First stop band of a dielectric stack of four layers

An infinite stack of period 1 has thicknesses d = 0.1, 0.2, 0.6 and 0.1 and permittivities ε = 3, 4, 2.25 and 6. Let ν be the period over the vacuum wavelength, and λ = (2πν)². At normal incidence −(p u′)′ = λ w u, with p = 1 and w = ε. Bound the edges ν₁ and ν₂ of the first gap.

Bounds are rounded outwards (lower ones down, upper ones up). Percentages come from the printed numbers, and those after “at least” are rounded down.

The edges are the two lowest antiperiodic eigenvalues λⱼ = 1/xⱼ, and by Hadamard's theorem the period's transfer matrix has (2 + tr T)/4 = Π(1 − λxⱼ). A layer with r = d/p, m = wd and φ² = λrm multiplies (u, pu′) by [[cos φ, r sin φ/φ], [−λm sin φ/φ, cos φ]]. The running product T is a power series with exact rational coefficients, shown here cut short and rounded:

through layer | r | m | T₁₁ | T₁₂ | T₂₁ | T₂₂
1 | 0.1 | 0.3 | 1 − 0.015λ + 0.0000375λ² | 0.1 − 0.0005λ | −0.3λ + 0.0015λ² | 1 − 0.015λ + 0.0000375λ²
2 | 0.2 | 0.8 | 1 − 0.155λ + 0.0042042λ² | 0.3 − 0.016833λ | −1.1λ + 0.058833λ² | 1 − 0.175λ + 0.0048375λ²
3 | 0.6 | 1.35 | 1 − 1.22λ + 0.21872λ² | 0.9 − 0.32433λ | −2.45λ + 0.89583λ² | 1 − 0.985λ + 0.18045λ²
4 | 0.1 | 0.6 | 1 − 1.495λ + 0.3475λ² | 1 − 0.45083λ | −3.05λ + 1.7073λ² | 1 − 1.555λ + 0.41015λ²

The full, unrounded product has
(2 + tr T)/4 ≈ 1 − 0.7625 λ + 0.1894125 λ² − 0.01876208 λ³ + 0.0009927954 λ⁴ − 3.263290×10⁻⁵ λ⁵ + …

The xⱼ are the Green's operator's eigenvalues, all positive, and Newton's identities give its traces sₙ = Σ xⱼⁿ:
s₁ = Σr Σm/4 = 1×3.05/4 = 0.7625
s₂ ≈ 0.7625 s₁ − 0.1894125 × 2 ≈ 0.2025813
s₃ ≈ 0.7625 s₂ − 0.1894125 s₁ + 0.01876208 × 3 ≈ 0.06632745
s₄ ≈ 0.7625 s₃ − 0.1894125 s₂ + 0.01876208 s₁ − 0.0009927954 × 4 ≈ 0.02253815
s₅ ≈ 0.7625 s₄ − 0.1894125 s₃ + 0.01876208 s₂ − 0.0009927954 s₁ + 3.263290×10⁻⁵ × 5 ≈ 0.007829096

Since x₁ ≤ s₁, ν₁ ≥ 0.182 (Lyapunov, Krein). The ratio sₙ/sₙ₋₁ bounds x₁ from below, being a weighted mean of the xⱼ. Likewise the roots of (s₃ − xs₂)(s₅ − xs₄) = (s₄ − xs₃)² are Ritz values, and bound x₁ and x₂ from below. From these s₂ to s₅, x² − 0.547405x + 0.0679719 ≈ 0, so x₁ ≥ 0.35701 and x₂ ≥ 0.190. Each leaves less of s₅ for the other: x₁⁵ + x₂⁵ ≤ s₅, with x₂ ≤ x₁, gives x₁ ≤ 0.37667 and x₂ ≤ 0.290. The exact traces confirm all four. Without rounding, in terms of ν = 1/(2π√x), and ending at other traces, against a true gap of about 0.05408 (uncertified, from the roots of 2 + tr T):

last trace | ν₁ | ν₂ | share of the gap proved
1 | ≥ 0.182 | ≥ 0.257 | none
2 | [0.237, 0.309] | ≥ 0.282 | none
3 | [0.250, 0.279] | ≥ 0.283 | 7.40%
4 | [0.255, 0.273] | [0.287, 0.705] | 25.9%
5 | [0.2593, 0.2664] | [0.295, 0.365] | 52.9%
6 | [0.2617, 0.2629] | [0.309, 0.323] | 85.2%
7 | [0.26216, 0.26228] | [0.3152, 0.3171] | 97.9%
8 | [0.262202, 0.262214] | [0.31613, 0.31640] | 99.7%
9 | [0.2622067, 0.2622078] | [0.316268, 0.316306] | 99.96%

Nine traces take 33 ms and forbid 0.2622078 < ν < 0.316268, a band 19% as wide as its central frequency. By their upper bounds, the two edges supply at least 48% and 33% of s₁, and 75% and 24% of s₃. The travel time is Σ√(rm) ≈ 0.173 + 0.400 + 0.900 + 0.245, so Bragg's condition gives ν ≈ 0.291, inside the gap.